Casimir bounds for Cu₁₅ as a triangle between two hexagons

All 15 sites are Cu²⁺ (s = 1/2). H = Σ J Sᵢ·Sⱼ over 24 bonds (model values, cm⁻¹):
J = 100 on 1–2, 1–3, 1–5, 3–4, 3–5, 5–6, 7–8, 7–9, 7–11, 7–12, 8–9, 9–10, 9–11, 10–11, 11–12
J = 60 on 8–13, 10–14, 12–15
J = 30 on 1–6, 2–3, 4–5
J = −20 on 2–13, 4–14, 6–15
Bound E₀, the lowest of its 32,768 energies, by splitting H into solvable pieces.

Bounds are rounded outwards (lower ones down, upper ones up). Gaps, the slack and its shares come from the printed numbers.

If H is a sum of pieces, E₀ is at least the sum of their lowest eigenvalues. S(A) sums the spins on the sites A, so S(A)² = Σ s(s+1) + 2Σ Sᵢ·Sⱼ. Two such spins of sizes a and b, coupled to c (written a ⊗ b → c), have S(A)·S(B) = [c(c+1) − a(a+1) − b(b+1)]/2. Images are under the 3 symmetries generated by (1 3 5)(2 4 6)(7 9 11)(8 10 12)(13 14 15).

Minimizing each bond, E₀ ≥ −15×100×(1/2)×(1/2 + 1) − 3×30×(1/2)×(1/2 + 1) − 3×20×(1/2)×(1/2) − 3×60×(1/2)×(1/2 + 1) = −1342.5. That would need S₁·S(2,3,5,6) = −4×0.75 = −3, below its minimum −1.5.

A star is a site with some of its neighbours. A linear program shares the couplings among stars:
  50 S₇·S(8,9,11,12) ≥ −50×(1/2)×(2 + 1) = −75; likewise S₉·S(7,8,10,11) and S₁₁·S(7,9,10,12)
  30 S₁·S(2,3,6) ≥ −30×(1/2)×(3/2 + 1) = −37.5; likewise S₃·S(2,4,5) and S₅·S(1,4,6)
  50 S₈·S(7,9,13) ≥ −50×(1/2)×(3/2 + 1) = −62.5; likewise S₁₀·S(9,11,14) and S₁₂·S(7,11,15)
  70 S₁·S(2,3) ≥ −70×(1/2)×(1 + 1) = −70; likewise S₃·S(4,5) and S₅·S(1,6)
  −20 S₂·S₁₃ ≥ −20×(1/2)×(1/2) = −5; likewise S₄·S₁₄ and S₆·S₁₅
  10 S₈·S₁₃ ≥ −10×(1/2)×(1/2 + 1) = −7.5; likewise S₁₀·S₁₄ and S₁₂·S₁₅
Pairs in several pieces get their full J: 70 + 30 = 100 on 1–2, 1–3; 2×50 = 100 on 7–8, 7–9, 7–12; 50 + 10 = 60 on 8–13 (and pairs equivalent by symmetry). So E₀ ≥ −3×75 − 3×37.5 − 3×62.5 − 3×70 − 3×5 − 3×7.5 = −772.5. No weights do better: ⟨Sᵢ·Sⱼ⟩ = −0.75 on 1–2, 3–4, 5–6, 8–13, 10–14, 12–15; −0.25 on 1–3, 1–5, 1–6, 2–3, 3–5, 4–5, 7–8, 7–12, 8–9, 9–10, 10–11, 11–12; 0.25 on 2–13, 4–14, 6–15; −0.5 on 7–9, 7–11, 9–11 obeys all such inequalities at this energy. But it makes S(7,9,11)² = 2.25 + 2×(−3×0.5) = −0.75, below its minimum 0.75.

Adding triangles:
  70 S₁·S(2,5) ≥ −70×(1/2)×(1 + 1) = −70; likewise S₃·S(1,4) and S₅·S(3,6)
  15 S(1,2,3)² ≥ 15×(1/2)×(3/2) = 11.25; likewise S(1,5,6)² and S(3,4,5)²
  50 S(7,8,9)² ≥ 50×(1/2)×(3/2) = 37.5; likewise S(7,11,12)² and S(9,10,11)²
  −20 S₂·S₁₃ ≥ −20×(1/2)×(1/2) = −5; likewise S₄·S₁₄ and S₆·S₁₅
  60 S₈·S₁₃ ≥ −60×(1/2)×(1/2 + 1) = −45; likewise S₁₀·S₁₄ and S₁₂·S₁₅
Pairs in several pieces get their full J: 70 + 30 = 100 on 1–2, 1–3 (and pairs equivalent by symmetry). Subtract the squares' s(s+1) terms, 585×0.75 = 438.75. So E₀ ≥ −3×70 + 3×11.25 + 3×37.5 − 3×5 − 3×45 − 438.75 = −652.5. Bicliques such as S(1,3)·S(2,5) gain nothing.

S(A)², S(B)² and S(A)·S(B) commute, so mixed pieces are solvable too, bonded or not:
  (40/3) S(7,9)·S(8,11) + (40/3) S(7,9)² is least at 1 ⊗ 1 → 0: (40/3)×(−2) + (40/3)×2 = 0 [3 images]
  60 S₈·S(7,9,13) + 10 S(7,9,13)² is least at 1/2 ⊗ 3/2 → 1: 60×(−5/4) + 10×(15/4) = −75/2 [3 images]
  100 S₁·S(2,3) + 15 S(2,3)² is least at 1/2 ⊗ 1 → 1/2: 100×(−1) + 15×2 = −70 [3 images]
  (40/3) S(7,8,9)² ≥ (40/3)×(1/2)×(3/2) = 10; likewise S(7,11,12)² and S(9,10,11)²
  −20 S₂·S₁₃ ≥ −20×(1/2)×(1/2) = −5; likewise S₄·S₁₄ and S₆·S₁₅
  −20 S₇·S₁₃ ≥ −20×(1/2)×(1/2) = −5; likewise S₉·S₁₄ and S₁₁·S₁₅
  −20 S₇·S₁₅ ≥ −20×(1/2)×(1/2) = −5; likewise S₉·S₁₃ and S₁₁·S₁₄
Pairs in several pieces get their full J: 60 + 80/3 + 40/3 = 100 on 7–8, 7–12; 2×80/3 + 20 + 2×40/3 = 100 on 7–9; 20 − 20 = 0 on 7–13, 7–15 (and pairs equivalent by symmetry). Subtract the squares' s(s+1) terms, 380×(3/4) = 285. So E₀ ≥ −3×75/2 − 3×70 + 3×10 − 3×5 − 3×5 − 3×5 − 285 = −1245/2.

Any state's mean energy bounds E₀ from above. A collinear state with 2, 3, 5, 7, 10, 12, 13 down frustrates 1–6, 2–3, 3–5, 7–12, 8–9, 9–11 and gives −11×25 − 3×15 − 7.5 − 3×5 + 2×7.5 + 4×25 = −227.5. In a coupled state Sᵢ acts as gᵢS(A) (projection theorem), with g = 1 at first. Joining A to B adds the energy K times the product S(A)·S(B), where K = Σ J gᵢgⱼ over the bonds between them:
  Align S(7,13) to 1: g = 1/2.
  Align S(9,12) to 1: g = 1/2.
  S(9,12) with S₁₁, 1 ⊗ 1/2 → 1/2: product (0.75 − 2 − 0.75)/2 = −1, K = 2×100×(1/2) = 100, energy −100; g scales by (2 − 1)/0.75 = 4/3 and −1/3.
  S(7,13) with S₈, 1 ⊗ 1/2 → 1/2: product (0.75 − 2 − 0.75)/2 = −1, K = 100×(1/2) + 60×(1/2) = 80, energy −80; g scales by (2 − 1)/0.75 = 4/3 and −1/3.
  S₁₀ with S₁₄, 1/2 ⊗ 1/2 → 0: product (0 − 0.75 − 0.75)/2 = −0.75, K = 60, energy −45.
  S₃ with S₄, 1/2 ⊗ 1/2 → 0: product (0 − 0.75 − 0.75)/2 = −0.75, K = 100, energy −75.
  S₅ with S₆, 1/2 ⊗ 1/2 → 0: product (0 − 0.75 − 0.75)/2 = −0.75, K = 100, energy −75.
  S₁ with S₂, 1/2 ⊗ 1/2 → 0: product (0 − 0.75 − 0.75)/2 = −0.75, K = 100, energy −75.
  S(7,8,13) with S₁₅, 1/2 ⊗ 1/2 → 1: product (2 − 0.75 − 0.75)/2 = 0.25, K = 0, energy 0; g scales by 1/2 and 1/2.
  S(7,8,13,15) with S(9,11,12), 1 ⊗ 1/2 → 1/2: product (0.75 − 2 − 0.75)/2 = −1, K = 2×100×(1/3)×(2/3) + 100×(−1/3)×(1/3) + 100×(−1/6)×(2/3) + 60×(1/2)×(2/3) = 380/9, energy −380/9.
So E₀ ≤ −100 − 80 − 45 − 3×75 − 380/9 = −4430/9, with S = 1/2 carried by S(7,8,9,11,12,13,15).

method | certified E₀ | relative gap to −535.02
24 bonds | ≥ −1342.50 | 151%
+ 93 stars | ≥ −772.50 | 44%
+ 8 triangles | ≥ −652.50 | 22%
+ 6 bicliques | ≥ −652.50 | 22%
21 pieces as above | ≥ −622.50 | 16%
best mixed pieces found on pairs, ≤ 6 connected sites, stars or bicliques (0.3 s) | ≥ −601.51 | 12%
SDP, ⟨O†O⟩ ≥ 0 for O linear in the spins (35 moments, <0.1 s) | ≥ −829.99 | 55%
SDP, O quadratic (1400 moments, 3 s) | ≥ −545.84 | 2.0%
collinear | ≤ −227.50 | 57%
coupled | ≤ −492.22 | 8.0%
matrix-product state (67 multiplets kept, S = 1/2, 0.5 s) | ≤ −535.02 | 0

Uncertified ⟨Sᵢ·Sⱼ⟩, averaged over images, in the matrix-product state (coupled state in brackets): −0.689 (−0.750) on 1–2, −0.137 (0.000) on 1–3, 0.096 (0.000) on 1–6, 0.057 (0.000) on 2–13, −0.205 (−0.333) on 7–8, −0.239 (−0.204) on 7–9, −0.205 (−0.037) on 7–12, −0.544 (−0.528) on 8–13. The last split's slack, −535.02 + 622.5 = 87.48, divides among its pieces by how far their means in that state (from unrounded correlations) exceed their minima:
piece | mean | minimum | share with images
100 S₁·S(2,3) + 15 S(2,3)² | −57.2 | −70 | 44%
−20 S₂·S₁₃ | −1.1 | −5 | 13%
−20 S₇·S₁₃ | −1.9 | −5 | 11%
−20 S₇·S₁₅ | −1.9 | −5 | 11%
(40/3) S(7,8,9)² | 12.7 | 10 | 9%
(40/3) S(7,9)·S(8,11) + (40/3) S(7,9)² | 1.8 | 0 | 6%
60 S₈·S(7,9,13) + 10 S(7,9,13)² | −35.7 | −37.5 | 6%